Effective mass along ∇x from the ground state's density, in a hexagonal lattice with plane group p3

In the infinite continuum, H = −∇² + (∇²√ρ)/√ρ has ground state √ρ, where

ρ = 1 − 0.25 C₁ + 0.15 C₂ − 0.08 C₃ + 0.1 C₄
C₁ = cos x + cos y + cos(x − y)
C₂ = sin x − sin y − sin(x − y)
C₃ = sin(2x − y) − sin(x − 2y) − sin(x + y)
C₄ = cos 2x + cos 2y + cos(2x − 2y)

The coordinates are the phases of the reciprocal basis vectors, in which ∇² = ∂x² + ∂x∂y + ∂y². For small k along ∇x the lowest band is φ|k|². Bound φ = m/m*, which is also a mean-field condensate's superfluid fraction at this density.

Bounds are rounded outwards (lower ones down, upper ones up). Percentages come from the printed numbers.

For periodic u, the state √ρ exp(iκ(x + u)) has energy κ²J, where J = ⟨ρ|∇(x + u)|²⟩ is a mean over the cell. The best u is exact to order κ², so φ = min J. Subdividing the cell proves 0.41 ≤ ρ ≤ 1.68, so φ ≥ 0.41. By Cauchy–Schwarz, any conserved current also gives a lower bound. A uniform one gives φ ≥ 1/⟨1/ρ⟩ ≥ 0.84. At fixed x, ρ averages to 1 − 0.25 cos x + 0.15 sin x + 0.1 cos 2x, so the best u(x) gives the harmonic mean of that, φ ≤ 0.954.

Any u has a residual r = ∇·ρ∇(x + u), and correcting it would lower J by exactly ⟨r (−∇·ρ∇)⁻¹ r⟩. Replacing ρ there by its extremes puts the minimum between J − R/0.41 and J − R/1.68, where R = ⟨r (−∇²)⁻¹ r⟩. These 34 waves are needed, with −∇²f = tf:

wave | t | mean square
f₁ = cos x | 1 | 1/2
f₂ = sin x | 1 | 1/2
f₃ = cos(x − y) | 1 | 1/2
f₄ = sin(x − y) | 1 | 1/2
f₅ = cos y | 1 | 1/2
f₆ = sin y | 1 | 1/2
f₇ = cos(2x − y) | 3 | 1/2
f₈ = cos(x + y) | 3 | 1/2
f₉ = sin 2x | 4 | 1/2
f₁₀ = sin(2x − 2y) | 4 | 1/2
f₁₁ = sin 2y | 4 | 1/2
f₁₂ = sin(2x − y) | 3 | 1/2
f₁₃ = sin(x + y) | 3 | 1/2
f₁₄ = cos(x − 2y) | 3 | 1/2
f₁₅ = sin(x − 2y) | 3 | 1/2
f₁₆ = cos 2x | 4 | 1/2
f₁₇ = cos(2x − 2y) | 4 | 1/2
f₁₈ = cos 2y | 4 | 1/2
f₁₉ = cos(3x − y) | 7 | 1/2
f₂₀ = sin(3x − y) | 7 | 1/2
f₂₁ = cos(3x − 2y) | 7 | 1/2
f₂₂ = sin(3x − 2y) | 7 | 1/2
f₂₃ = cos(2x + y) | 7 | 1/2
f₂₄ = sin(2x + y) | 7 | 1/2
f₂₅ = cos(2x − 3y) | 7 | 1/2
f₂₆ = sin(2x − 3y) | 7 | 1/2
f₂₇ = cos(x + 2y) | 7 | 1/2
f₂₈ = sin(x + 2y) | 7 | 1/2
f₂₉ = cos(x − 3y) | 7 | 1/2
f₃₀ = sin(x − 3y) | 7 | 1/2
f₃₁ = cos 3x | 9 | 1/2
f₃₂ = sin 3x | 9 | 1/2
f₃₃ = sin(3x − 3y) | 9 | 1/2
f₃₄ = sin 3y | 9 | 1/2

∇x·∇C₁ = −f₂ − 0.5 f₄ − 0.5 f₆, ∇x·∇C₂ = f₁ − 0.5 f₃ − 0.5 f₅, ∇x·∇C₃ = 1.5 f₇ − 1.5 f₈ and ∇x·∇C₄ = −2 f₉ − f₁₀ − f₁₁. So u = 0 has r = 0.15 f₁ + 0.25 f₂ − 0.075 f₃ + 0.125 f₄ − 0.075 f₅ + 0.125 f₆ − 0.12 f₇ + 0.12 f₈ − 0.2 f₉ − 0.1 f₁₀ − 0.1 f₁₁ and R = 0.15²×(1/2)/1 + 0.25²×(1/2)/1 + 0.075²×(1/2)/1 + 0.125²×(1/2)/1 + 0.075²×(1/2)/1 + 0.125²×(1/2)/1 + 0.12²×(1/2)/3 + 0.12²×(1/2)/3 + 0.2²×(1/2)/4 + 0.1²×(1/2)/4 + 0.1²×(1/2)/4 ≈ 0.07605, giving 0.814 ≤ φ ≤ 0.955, which gains nothing from below. Next vary u in f₁, f₂, f₄ and f₆.

−∇·(C₁∇f₁) = (1/4) f₃ + (1/4) f₅ + (3/4) f₇ + (3/4) f₈ + f₁₆
−∇·(C₂∇f₁) = (1/4) f₄ + (1/4) f₆ + f₉ − (3/4) f₁₂ − (3/4) f₁₃
−∇·(C₃∇f₁) = −(1/4) f₄ + (1/4) f₆ − (1/2) f₁₀ + (1/2) f₁₁ + (5/4) f₂₀ − (5/4) f₂₄
−∇·(C₄∇f₁) = −(1/2) f₁ + f₂₁ + f₂₇ + (3/2) f₃₁
−∇·(C₁∇f₂) = (1/4) f₄ + (1/4) f₆ + f₉ + (3/4) f₁₂ + (3/4) f₁₃
−∇·(C₂∇f₂) = −(1/4) f₃ − (1/4) f₅ + (3/4) f₇ + (3/4) f₈ − f₁₆
−∇·(C₃∇f₂) = −(1/4) f₃ + (1/4) f₅ + (1/2) f₁₇ − (1/2) f₁₈ − (5/4) f₁₉ + (5/4) f₂₃
−∇·(C₄∇f₂) = (1/2) f₂ + f₂₂ + f₂₈ + (3/2) f₃₂
−∇·(C₁∇f₄) = (1/4) f₂ − (1/4) f₆ + f₁₀ + (3/4) f₁₂ + (3/4) f₁₅
−∇·(C₂∇f₄) = (1/4) f₁ + (1/4) f₅ − (3/4) f₇ − (3/4) f₁₄ + f₁₇
−∇·(C₃∇f₄) = −(1/4) f₁ + (1/4) f₅ + (1/2) f₁₆ − (1/2) f₁₈ − (5/4) f₂₁ + (5/4) f₂₅
−∇·(C₄∇f₄) = (1/2) f₄ + f₂₀ + f₃₀ + (3/2) f₃₃
−∇·(C₁∇f₆) = (1/4) f₂ − (1/4) f₄ + f₁₁ + (3/4) f₁₃ − (3/4) f₁₅
−∇·(C₂∇f₆) = (1/4) f₁ + (1/4) f₃ − (3/4) f₈ − (3/4) f₁₄ + f₁₈
−∇·(C₃∇f₆) = (1/4) f₁ − (1/4) f₃ − (1/2) f₁₆ + (1/2) f₁₇ + (5/4) f₂₇ − (5/4) f₂₉
−∇·(C₄∇f₆) = (1/2) f₆ + f₂₄ − f₂₆ + (3/2) f₃₄

With coefficients c₁, c₂, c₄ and c₆, J = 1 − 0.15 c₁ − 0.25 c₂ − 0.125 c₄ − 0.125 c₆ + 0.475 c₁² + 0.0575 c₁c₄ + 0.0175 c₁c₆ + 0.525 c₂² − 0.0625 c₂c₄ − 0.0625 c₂c₆ + 0.525 c₄² + 0.0625 c₄c₆ + 0.525 c₆². Near its minimum, u = 0.15 f₁ + 0.25 f₂ + 0.12 f₄ + 0.12 f₆ has J ≈ 0.9421 and
r = −0.0015 f₁ + 0.0025 f₂ − 0.06815 f₃ − 0.0015 f₄ − 0.05335 f₅ + 0.0045 f₆ − 0.1065 f₇ + 0.1335 f₈ − 0.16 f₉ − 0.076 f₁₀ − 0.064 f₁₁ + 0.08625 f₁₂ + 0.08625 f₁₃ + 0.027 f₁₄ + 0.075 f₁₆ − 0.0032 f₁₇ − 0.0328 f₁₈ − 0.025 f₁₉ + 0.003 f₂₀ − 0.027 f₂₁ − 0.025 f₂₂ + 0.025 f₂₃ − 0.027 f₂₄ + 0.012 f₂₅ + 0.012 f₂₆ − 0.003 f₂₇ − 0.025 f₂₈ − 0.012 f₂₉ − 0.012 f₃₀ − 0.0225 f₃₁ − 0.0375 f₃₂ − 0.018 f₃₃ − 0.018 f₃₄.
Then R ≈ 0.01696 (its largest parts being 19% from f₉, 18% from f₈ and 14% from f₃), so 0.900 ≤ φ ≤ 0.933. The best u has the symmetry of ∇x·∇ρ, and all such waves up to a cutoff give:

symmetrized waves in u | J ≤ | φ ≥ | φ ≤ | width/(1 − φ) | time
18 with t ≤ 4 | 0.9257 | 0.9211 | 0.9246 | 4.6% | 1 ms
42 with t ≤ 12 | 0.92376 | 0.92342 | 0.92368 | 0.34% | 0.9 ms
96 with t ≤ 27 | 0.9236106 | 0.9235983 | 0.9236076 | 0.012% | 1 ms
222 with t ≤ 61 | 0.92360495 | 0.92360491 | 0.92360494 | 3.9×10⁻⁵% | 7 ms

So 1.08271400 ≤ m*/m ≤ 1.08271404. Second order in ρ − 1 gives 1 − 0.07605, which is provably too high, by about 0.45% of 1 − φ.

Changing the modulation gives:

ρ | second order | certified φ
1 − 0.125 C₁ + 0.075 C₂ − 0.04 C₃ + 0.05 C₄ | 0.9810 | [0.9812, 0.9813]
1 + 0.125 C₁ − 0.075 C₂ + 0.04 C₃ − 0.05 C₄ | 0.9810 | [0.9799, 0.9800]
1 + 0.15 C₂ − 0.08 C₃ + 0.1 C₄ | 0.9708 | [0.9668, 0.9669]
1 − 0.25 C₁ − 0.08 C₃ + 0.1 C₄ | 0.9408 | [0.9418, 0.9419]
1 − 0.25 C₁ + 0.15 C₂ + 0.1 C₄ | 0.9288 | [0.9295, 0.9296]
1 − 0.25 C₁ + 0.15 C₂ − 0.08 C₃ | 0.9315 | [0.9246, 0.9247]